Bounding an observable with 2-RDM conditions: two C–S σ bonds and two lone pairs of the molecule CSC(=N)O with its C1–S bond stretched to 2.80 Å

The molecule C₂H₅NOS (SMILES CSC(=N)O, with its heavy atoms numbered from the left), with its C1–S bond stretched from 1.82 to 2.80 Å. Bond lengths in Å: S–C3 1.78. We keep 8 electrons in 6 atom-centred combinations of RHF/6-31G orbitals, and freeze the other 40. They are 1 = sp(S→C3), 2 = sp(C3→S), 3 = s(S), 4 = p(C1→S), 5 = p(S→C1), 6 = pz(S).

H = Σ h_pq E_pq + ½ Σ (pq|rs)(E_pq E_rs − δ_qr E_ps), where E_pq = a_p†a_q + b_p†b_q, and a and b annihilate up and down electrons. Our bounds are for this finite model, defined by these rounded integrals, with h_pq = h_qp, (pq|rs) = (qp|rs) = (rs|pq) and all others zero. Repulsion integrals under 3 were replaced by their mean field. All energies are in millihartree.
h11 = −3301, h22 = −2804, h33 = −3492, h44 = −1785, h55 = −3109, h66 = −3055, h12 = −427, h13 = −252, h14 = −2, h15 = −60, h23 = −104, h24 = 6, h25 = −42, h34 = −24, h35 = −135, h45 = −62
(11|11) = 558, (11|22) = 414, (11|33) = 465, (11|44) = 201, (11|55) = 447, (11|66) = 443, (22|22) = 804, (22|33) = 287, (22|44) = 170, (22|55) = 310, (22|66) = 319, (33|33) = 560, (33|44) = 198, (33|55) = 450, (33|66) = 454, (44|44) = 611, (44|55) = 248, (44|66) = 200, (55|55) = 485, (55|66) = 412, (66|66) = 454
(12|12) = 14, (13|13) = 68, (15|15) = 40, (16|16) = 39, (23|23) = 6, (25|25) = 3, (26|26) = 5, (35|35) = 80, (36|36) = 88, (45|45) = 6, (56|56) = 29
(11|12) = 26, (11|13) = 56, (11|15) = 11, (11|35) = 4, (11|45) = −6, (22|12) = 26, (22|13) = 61, (22|15) = 16, (22|23) = −43, (22|24) = −5, (22|25) = −7, (22|35) = −4, (33|12) = −5, (33|13) = −23, (33|14) = 3, (33|15) = −19, (33|23) = 17, (33|25) = 3, (33|35) = −18, (33|45) = −8, (44|13) = −6, (44|14) = 3, (44|15) = 7, (44|25) = 4, (44|34) = −10, (44|35) = 37, (44|45) = −10, (55|12) = 7, (55|13) = 18, (55|15) = 16, (55|23) = 5, (55|25) = 4, (55|35) = 39, (66|12) = 9, (66|13) = 25, (66|15) = 5, (66|23) = 4, (66|35) = 11, (66|45) = −4
(12|13) = 16, (12|15) = 4, (13|15) = 6, (13|23) = −12, (13|25) = −3, (13|35) = −18, (15|23) = −3, (15|35) = 21, (16|26) = 4, (16|36) = 27, (16|56) = 6, (25|35) = 4, (26|36) = 5, (34|35) = −5, (35|45) = 6, (36|56) = 15

We want two-sided bounds on A = E21, the bond order between sp(S→C3) and sp(C3→S), in the lowest singlet. Which conditions matter for it? The variational 2-RDM (two-electron reduced density matrix) lower bound, or bootstrap, is a semidefinite program. Its unknowns are the one- and two-body moments (expectation values), and it minimizes ⟨H⟩ under conditions that the true state meets. The moments that it finds, the minimizer, need not be those of any state. They can be taken real, and averaged over spin rotations and the changes of orbitals' signs that leave H unchanged. We start with the sum rules ⟨N⟩ = 8, ⟨E_pq N⟩ = 8⟨E_pq⟩ and ⟨S²⟩ = 0, and with ⟨O†O⟩ ≥ 0 for every O that removes two electrons (the P condition), adds two (Q) or moves one (G). To bound A, we minimize ⟨A⟩ or ⟨−A⟩ instead, with the ceiling ⟨H⟩ ≤ −15079.39, which is just above the energy of the trial state. At each step we try further conditions, going on to larger ones, up to a limit, if none gains much. We shortlist them by their results, and from that list keep the cheapest that narrows the range at least two thirds as much as the best. Tables also give the gain in the energy bound.

For orbital 1, say, α1 = a1†a1, β1 = b1†b1, α1′ = 1 − α1, n1 = E11, q1 = n1 − 1, S1 is its spin, and z1 and s1 project on zero and single occupation. A configuration lists the number of electrons in each orbital. We compare with a trial state, here the lowest singlet eigenvector, at −15079.398. Its main configurations, with their weights rounded down, are 112112 42.4%, 022112 15.8%, 112022 13.6%, 202112 13.4%, 022022 5.8%, 202022 3.7%. Numbers are computed in floating point unless they are called proved. Proved bounds are rounded outwards. Unproved energies and gains can be off by 1 in their last digit, as we round them so that they add up. Working uses the printed numbers, an expectation value given without working uses the unrounded moments, and a 0 may be a small number rounded.

The trial state has ⟨A⟩ = 0.97456. Adding λA to H, made Hermitian, would change its energy by λ⟨A⟩ − ½χλ² to second order, with χ = 0.0668 per hartree. So actual states with a small extra energy g can shift ⟨A⟩ by about √(2χg). P, Q and G bound the energy by −15080.927, which is g = 1.537 below the ceiling, and that suggests a range of ±0.01433. Diagonalizing H + λA for all λ shows that actual singlet states within that g shift it by −0.01639 and +0.01227 at most.

Step 1. The range is 0.95675 to 0.98595, a width of 0.02920. We always look at the end that is further from the trial state's value. Here that is the lower end, the minimizer of ⟨A⟩. We show a few of the moments, rounded, in units of 10⁻⁵. We mostly pick ones that differ a lot from the trial state's, or that A or a test below depends on.
moment | meaning | trial state | minimizer
z6 | pz(S) empty | 28 | 89
S1·S4 | spin correlation of sp(S→C3) and p(C1→S) | −1575 | −3551
S1·S5 | spin correlation of sp(S→C3) and p(S→C1) | 1297 | 3140
E13 | an electron from s(S) to sp(S→C3) | 1081 | 1887
E21 | an electron from sp(S→C3) to sp(C3→S) | 97456 | 95675
E52 | an electron from sp(C3→S) to p(S→C1) | 6226 | 7659
E42E52 | electrons from sp(C3→S) to p(C1→S) and from sp(C3→S) to p(S→C1) | −438 | −2046
Against the trial state, the minimizer changes the terms of H that move no electrons by −8.69. Among the others, it saves most on moving an electron from s(S) to sp(S→C3) (−1.90), then an electron from sp(C3→S) to p(S→C1) (−0.93).

In the first two steps we search separately for broken equations ⟨[H, E_pq]⟩ = 0, and may reserve a numbered test for one of them, even if other kinds of test promise more. To find the other numbered tests, we scan thousands of simple inequalities at the minimizer, and pick a few that it breaks, favouring short ones with a large estimated gain.

(1) An eigenstate's energy doesn't change to first order when p(S→C1) is rotated into sp(S→C3), so ⟨[H, E15]⟩ = 0. We write out the commutator's largest terms, with the moments as plain numbers, and add the others last.
⟨[H, E15]⟩ = ⟨−359 E52 + 28 E21 − 16 s5 − 39.5 q5 + 11 s1 + 87 E41 − 183 E53 + …⟩ = −359(0.07659) + 28(0.95675) − 16(0.71762) − 39.5(0.20646) + 11(0.61567) + 87(−0.07033) − 183(0.0333) + 19.493 ≈ −6.291, which is impossible.

(2) An odd number of electrons in p(C1→S) leaves a net spin. With Y = q4 and T = S4 + 2 S6, Y + 2Tz is odd, so its square is at least 1, and averaging over rotations gives 3Y² + 4T² ≥ 3.
⟨Y²⟩ = ⟨1 − s4⟩ = 100000 − 72861 = 27139
⟨T²⟩ = ⟨¾ s4 + 3 s6 + 4 S4·S6⟩ = ¾(72861) + 3(34) + 4(−52) ≈ 54540
⟨3Y² + 4T² − 3⟩ = 3(27139) + 4(54540) − 300000 = −423, which is impossible. The trial state gives 0.

Erdahl's T1 condition is ⟨O†O + OO†⟩ ≥ 0 for any sum O of products of three annihilators. The three-body terms cancel.
(3) This tests the amplitude for moving two electrons from sp(C3→S) to p(C1→S) and p(S→C1) with the T1 operators u = a4b4a5, v = a1a5b5 and w = a2b2a4, writing (u,v) for ⟨u†v + vu†⟩.
(u,u) = ⟨α4β4α5 + α4′β4′α5′⟩ = ⟨½ − ½ s4 + ½ q4q5⟩ = 50000 − ½(72861) + ½(−26924) = 107.5
(v,v) = ⟨α1α5β5 + α1′α5′β5′⟩ = ⟨½ − ½ s5 + ½ q1q5⟩ = 50000 − ½(71762) + ½(−3451) = 12393.5
(w,w) = ⟨α2β2α4 + α2′β2′α4′⟩ = ⟨½ − ½ s2 + ½ q2q4⟩ = 50000 − ½(61915) + ½(−3141) = 17472
(u,v) = ⟨−a1†b5†b4a4⟩ = ⟨−½ E14E54⟩ = −½(−1827) = 913.5
(u,w) = ⟨−a5†b4†b2a2⟩ = ⟨−½ E42E52⟩ = −½(−2046) = 1023
(v,w) = 0
For O = 16u − v − w, (O,O) = 256(107.5) + 12393.5 + 17472 − 32(913.5) − 32(1023) + 2(0) = −4582.5, which is impossible. The trial state gives 29089.

T2 is like T1, but for products of a creator followed by two annihilators. Braces limit O to some orbitals. Three sets in braces give the orbitals for each of O's three factors. Doublet or quartet limits O to that spin. We can ask that a few orbitals have a positive reduced density matrix, with only the electron numbers and spins that the other orbitals can complete. Its higher moments are new unknowns, shared with any other condition on those orbitals. The Brillouin conditions are ⟨[H, E_pq]⟩ = 0, which holds in any eigenstate. The stability condition is ⟨[O†, [H, O]]⟩ ≥ 0 for every combination O of the E_pq, which keeps N and S and so can't lower the energy.
A condition's cost is its number of Lagrange multipliers: one for an equation or inequality, and r(r + 1)/2 for each spin block with r rows, which makes 2034 for P, Q and G.
To search for good orbitals for a type of condition, we estimate the gains of many choices for the end that we look at, solve with up to three of the most promising, and list the best for that end. Other candidates may just take the orbitals of a numbered test. In all we solve with 18 conditions, and list 10.
condition | cost | energy gain | least ⟨A⟩ | greatest ⟨A⟩ | width
(3) alone | 1 | 0.000 | 0.95678 | 0.98595 | 0.02917
(1) alone | 1 | 0.000 | 0.95718 | 0.98551 | 0.02833
(3) with any coefficients | 6 | 0.000 | 0.95679 | 0.98595 | 0.02916
density matrix of {4,6} | 15 | 0.024 | 0.95683 | 0.98582 | 0.02899
Brillouin conditions | 15 | 0.000 | 0.95779 | 0.98490 | 0.02711
T1 on {3,4,5} | 37 | 0.017 | 0.95688 | 0.98592 | 0.02904
quartet T1 on {1,2,3,4,5} | 55 | 0.000 | 0.95675 | 0.98595 | 0.02920
density matrix of {1,2,5} | 91 | 0.621 | 0.96136 | 0.98380 | 0.02244
doublet T2 on {1,2}†{1,4,5}{1,2,4,5} | 465 | 0.435 | 0.95981 | 0.98446 | 0.02465
stability condition | 666 | 0.000 | 0.95675 | 0.98595 | 0.02920
The Brillouin conditions close 0% of the energy gap, and 7% of the range. We keep the density matrix of {1,2,5}.

Step 2. We look at the lower end, the minimizer of ⟨A⟩. The unit is now 10⁻⁴.
moment | meaning | trial state | minimizer
s2 | sp(C3→S) singly occupied | 5901 | 6113
S1·S2 | spin correlation of sp(S→C3) and sp(C3→S) | −4384 | −4520
E13 | an electron from s(S) to sp(S→C3) | 108 | 159
E21 | an electron from sp(S→C3) to sp(C3→S) | 9746 | 9614
E52 | an electron from sp(C3→S) to p(S→C1) | 623 | 736

T2′ extends T2 by letting each of its two squares add its own single annihilators, on any of the same orbitals, to O.
We solve with 19 conditions, and list 10.
condition | cost | energy gain | least ⟨A⟩ | greatest ⟨A⟩ | width
Brillouin conditions | 15 | 0.015 | 0.96237 | 0.98298 | 0.02061
quartet T2 on {2,4,5} | 45 | 0.012 | 0.96143 | 0.98374 | 0.02231
density matrices of {1,4,5} and {2,4,5} | 182 | 0.146 | 0.96286 | 0.98327 | 0.02041
density matrices of {1,4,5}, {1,4,6}, {2,4,5} and {3,4,5} | 364 | 0.196 | 0.96320 | 0.98297 | 0.01977
T2 on {2,4,5} | 423 | 0.012 | 0.96143 | 0.98374 | 0.02231
T2 on {1,2,3,5}†{4,5}{2,4,5} | 606 | 0.047 | 0.96188 | 0.98364 | 0.02176
stability condition | 666 | 0.000 | 0.96136 | 0.98380 | 0.02244
T1 on {1,2,3,4,5} | 875 | 0.319 | 0.96428 | 0.98230 | 0.01802
T1 on {2,4}{1,3,4,6}{1,2,3,5,6} | 1264 | 0.208 | 0.96324 | 0.98287 | 0.01963
T2′ on {1,2,3,4,5}†{2,4,5}{2,4,5} | 1660 | 0.380 | 0.96482 | 0.98194 | 0.01712
We keep T1 on {1,2,3,4,5}.

Step 3. We look at the lower end, the minimizer of ⟨A⟩. The unit is now 10⁻⁵.
moment | meaning | trial state | minimizer
s2 | sp(C3→S) singly occupied | 59005 | 60698
z6 | pz(S) empty | 28 | 86
S1·S2 | spin correlation of sp(S→C3) and sp(C3→S) | −43843 | −44943
E13 | an electron from s(S) to sp(S→C3) | 1081 | 1360
E21 | an electron from sp(S→C3) to sp(C3→S) | 97456 | 96428

(4) The spin of p(S→C1) can couple to pz(S) only while that holds one electron, and S5·S6 is −¾ in a singlet and ¼ in a triplet. So S5·S6 ≤ ¼ s6.
⟨¼ s6 − S5·S6⟩ = ¼(31) − 15 = −7.25, which is impossible. The trial state gives 0.

(5) The spin of pz(S) can't pair fully with sp(C3→S) and p(C1→S) at once. They have spin j ≤ 1, and its product with a spin ½ is at least −(j + 1)/2. So S6·(S2 + S4) ≥ −s6.
⟨s6 + S2·S6 + S4·S6⟩ = 31 + 0 + (−55) = −24, which is impossible. The trial state gives 0.

We solve with 9 conditions, and list 7.
condition | cost | energy gain | least ⟨A⟩ | greatest ⟨A⟩ | width
Brillouin conditions | 15 | 0.009 | 0.96505 | 0.98162 | 0.01657
(4) for every choice of orbitals | 30 | 0.001 | 0.96429 | 0.98228 | 0.01799
(5) for every choice of orbitals | 60 | 0.006 | 0.96434 | 0.98225 | 0.01791
density matrices of {1,4,6}, {2,4,6}, {3,4,6} and {4,5,6} | 364 | 0.017 | 0.96442 | 0.98217 | 0.01775
stability condition | 666 | 0.000 | 0.96428 | 0.98230 | 0.01802
T2′ on {2,3,4,5}†{1,5}{2,5} | 819 | 0.110 | 0.96538 | 0.98166 | 0.01628
quartet T2 on {1,2,3,5}†{1,3,4,5}{2,3,4,5} | 820 | 0.347 | 0.96800 | 0.97967 | 0.01167
We keep quartet T2 on {1,2,3,5}†{1,3,4,5}{2,3,4,5}.

Step 4. We look at the lower end, the minimizer of ⟨A⟩. The unit is now 10⁻⁴.
moment | meaning | trial state | minimizer
s2 | sp(C3→S) singly occupied | 5901 | 6013
S1·S2 | spin correlation of sp(S→C3) and sp(C3→S) | −4384 | −4455
E13 | an electron from s(S) to sp(S→C3) | 108 | 137
E21 | an electron from sp(S→C3) to sp(C3→S) | 9746 | 9680
E52 | an electron from sp(C3→S) to p(S→C1) | 623 | 683

A triangle inequality says that the probabilities of an occupation pattern on three spin orbitals and of its opposite have a nonnegative sum.
We solve with 4 conditions, and list 3.
condition | cost | energy gain | least ⟨A⟩ | greatest ⟨A⟩ | width
Brillouin conditions | 15 | 0.000 | 0.96843 | 0.97924 | 0.01081
all triangle inequalities | 440 | 0.000 | 0.96800 | 0.97967 | 0.01167
density matrix of {1,2,3,5} | 507 | 0.116 | 0.96987 | 0.97838 | 0.00851
We keep the density matrix of {1,2,3,5}.

For comparison, we add whole conditions to P, Q and G in place of ours.
condition | cost | energy gap | width | width with the Brillouin conditions too
all of T1 | 2695 | 0.564 | 0.01757 | 0.01627
all of T2′ | 30201 | 0.009 | 0.00303 | 0.00281

For the conditions that we kept, the Lagrange multipliers write A and −A as constants plus terms with nonnegative expectation values (sum-of-squares certificates, too long to print). Rounding them and the trial state, checking in exact arithmetic and rounding the result outwards proves 0.96987 ≤ ⟨A⟩ ≤ 0.97839.